The equation of state of the ionic Hubbard model on a chain with triangles, four-rings and four sites per cell

Spin-½ electrons move on an infinite one-dimensional lattice with sites A, B, C and D in each cell. Each cell's bonds, with the far end's cell offset in brackets, are of five types:
  α: A–B
  β: A–C, B–C
  γ: A–D, B–D
  δ: C–C(1)
  ζ: D–C(1)
Coordination numbers are 3 for A, B and D, and 5 for C.

  H = −Σ_bonds t T_ij + Σ_sites [U d_i + ε n_i],

with T_ij = Σ_σ (c†_iσ c_jσ + h.c.), n_i = n_i↑ + n_i↓ and d_i = n_i↑ n_i↓. Here t = 1 and U = 16; ε = −3 on A and B; ε = 3 on C and D. Let e(n) be the ground-state energy per site at n electrons per site. What do bounds on it prove about the chemical potential, the charge gap at n = 3/4 and phase separation?

Bounds are rounded outwards (lower ones down, upper ones up), and the lines' intercepts down. Percentages come from the printed numbers.

Lower bounds come from Anderson's argument. In a symmetry-averaged state equivalent terms have equal means, so one cell of H − μ Σ n_i has the same mean as any cluster operator h with the same total coefficient for each type of term. That mean is at least the lowest level of h over all particle numbers, or the sum of these if several clusters share h. The equivalent sites are A ~ B. The coefficients are optimized on the sites A0 C0 D0 C1 (I) and A0 B0 C0 D0 (II), and then on A0 B0 C0 D0 A1 B1 C1 D1, there with T_ij and S_i·S_j allowed on further pairs (S_i the spin at i), in 7 s a point. Sites are named by position, so B1 is site B of cell 1. Upper bounds are from matrix-product states of bond dimension up to 56. The gap between the two is given relative to the energy that the upper bound gains over uncorrelated sites, filled at random so as to minimize just the on-site terms.

At n = 3/4, with sites numbered from 1 as listed, the coefficients on four sites, at μ = 2.99, round to
  h on I = −0.43 T_12 − 0.43 T_13 − T_24 − T_34 + 4.79 d_1 + 4.87 d_2 + 9.62 d_4 + 9.2 d_3 − 1.48 n_1 + 0.05 n_2 + 0.02 n_4 + 0.1 n_3.
  h on II = −T_12 − 1.57(T_13 + T_23)/2 − 1.57(T_14 + T_24)/2 + 27.21(d_1 + d_2)/2 + 1.51 d_3 + 6.8 d_4 − 10.5(n_1 + n_2)/2 − 0.06 n_3 − 0.09 n_4.
With 0, 1, 2, … electrons the lowest levels are about 0.00, −1.89, −3.203, −3.203, −2.23, 1.14, 6.26, 15.25, 25.86 on I; 0.00, −6.63, −11.469, −11.474, −11.463, −9.77, −3.44, 4.86, 14.22 on II. The proved minima give e ≥ [−3.2033 − 11.4737 + 2.99 × 3]/4 ≥ −1.427.

The table's other lower bounds, including all those on 8 sites, come from separate certificates that are not shown. Unless stated otherwise, what follows uses the better lower bound in each row. Each certificate holds at every density, as a line of slope μ below e(n).
n | lower bound, 4 sites | lower bound, 8 sites | upper bound | uncorrelated sites | gap | the better bound's line
1/8 | −0.590 | −0.590 | −0.581 | −0.375 | 4.4% | −0.001 − 4.716n
1/4 | −1.180 | −1.149 | −1.140 | −0.750 | 2.3% | −0.371 − 3.112n
1/2 | −1.883 | −1.817 | −1.804 | −1.500 | 4.3% | −1.659 − 0.316n
3/4 | −1.427 | −1.308 | −1.253 | −0.750 | 11% | −3.492 + 2.911n
1 | −0.416 | −0.314 | −0.260 | 0 | 21% | −8.051 + 7.737n
5/4 | 2.645 | 2.725 | 2.790 | 3.250 | 14% | −14.703 + 13.942n
3/2 | 6.171 | 6.219 | 6.281 | 6.500 | 28% | −17.675 + 15.929n
13/8 | 8.329 | 8.393 | 8.483 | 8.875 | 23% | −20.888 + 18.019n
7/4 | 10.746 | 10.754 | 10.841 | 11.250 | 21% | −24.287 + 20.023n
Exactly, e(0) = 0 and e(2) = 16.

Since e is convex, its slopes on either side of n lie between those of any chords to a lower and a higher density. The best chords give:
  n = 1/8: μ ≥ (−0.590 − 0)/0.125 ≥ −4.72 and μ ≤ (−1.140 + 0.590)/0.125 ≤ −4.40
  n = 1/4: μ ≥ (−1.149 + 0.581)/0.125 ≥ −4.55 and μ ≤ (−1.804 + 1.149)/0.25 ≤ −2.62
  n = 1/2: μ ≥ (−1.817 + 1.140)/0.25 ≥ −2.71 and μ ≤ (−1.253 + 1.817)/0.25 ≤ 2.26
  n = 3/4: μ ≥ (−1.308 + 1.804)/0.25 ≥ 1.98 and μ ≤ (−0.260 + 1.308)/0.25 ≤ 4.20
  n = 1: μ ≥ (−0.314 + 1.253)/0.25 ≥ 3.75 and μ ≤ (2.790 + 0.314)/0.25 ≤ 12.42
  n = 5/4: μ ≥ (2.725 + 0.260)/0.25 ≥ 11.94 and μ ≤ (6.281 − 2.725)/0.25 ≤ 14.23
  n = 3/2: μ ≥ (6.219 − 2.790)/0.25 ≥ 13.71 and μ ≤ (8.483 − 6.219)/0.125 ≤ 18.12
  n = 13/8: μ ≥ (8.393 − 6.281)/0.125 ≥ 16.89 and μ ≤ (10.841 − 8.393)/0.125 ≤ 19.59
  n = 7/4: μ ≥ (10.754 − 8.483)/0.125 ≥ 18.16 and μ ≤ (16 − 10.754)/0.25 ≤ 20.99
The charge gap at n = 3/4, the jump of the slope, is at most 4.20 − 1.98 = 2.22. Chords cannot show that it is positive.

If two densities coexist, e is linear between them. That rules out these pairs, and any that enclose them:
  0 and 1/4: mixed with weights 1/2 and 1/2, they have energy at least −0.575, but e(1/8) ≤ −0.581;
  1/8 and 1/2: mixed with weights 2/3 and 1/3, they have energy at least −0.999, but e(1/4) ≤ −1.140;
  1/4 and 3/4: mixed with weights 1/2 and 1/2, they have energy at least −1.229, but e(1/2) ≤ −1.804;
  1/2 and 1: mixed with weights 1/2 and 1/2, they have energy at least −1.066, but e(3/4) ≤ −1.253;
  3/4 and 5/4: mixed with weights 1/2 and 1/2, they have energy at least 0.708, but e(1) ≤ −0.260;
  1 and 3/2: mixed with weights 1/2 and 1/2, they have energy at least 2.952, but e(5/4) ≤ 2.790;
  5/4 and 13/8: mixed with weights 1/3 and 2/3, they have energy at least 6.503, but e(3/2) ≤ 6.281;
  3/2 and 7/4: mixed with weights 1/2 and 1/2, they have energy at least 8.486, but e(13/8) ≤ 8.483;
  13/8 and 2: mixed with weights 2/3 and 1/3, they have energy at least 10.928, but e(7/4) ≤ 10.841.

At a given μ the density minimizes e − μn. A line a + sn and a trial value Φ of e − μn then require a + (s − μ)n ≤ Φ.
  At μ = 0 the state with n = 1/2 reaches −1.804, so n ≥ (−1.804 + 0.371)/(−3.112) ≥ 0.46 and n ≤ (−1.804 + 3.492)/2.911 ≤ 0.58.
  At μ = 5 the state with n = 1 reaches −5.260, so n ≥ (−5.260 + 3.492)/(2.911 − 5) ≥ 0.84 and n ≤ (−5.260 + 8.051)/(7.737 − 5) ≤ 1.02.
  At μ = 10 the state with n = 1 reaches −10.260, so n ≥ (−10.260 + 8.051)/(7.737 − 10) ≥ 0.97 and n ≤ (−10.260 + 14.703)/(13.942 − 10) ≤ 1.13.
  At μ = 15 the state with n = 3/2 reaches −16.219, so n ≥ (−16.219 + 14.703)/(13.942 − 15) ≥ 1.43 and n ≤ (−16.219 + 20.888)/(18.019 − 15) ≤ 1.55.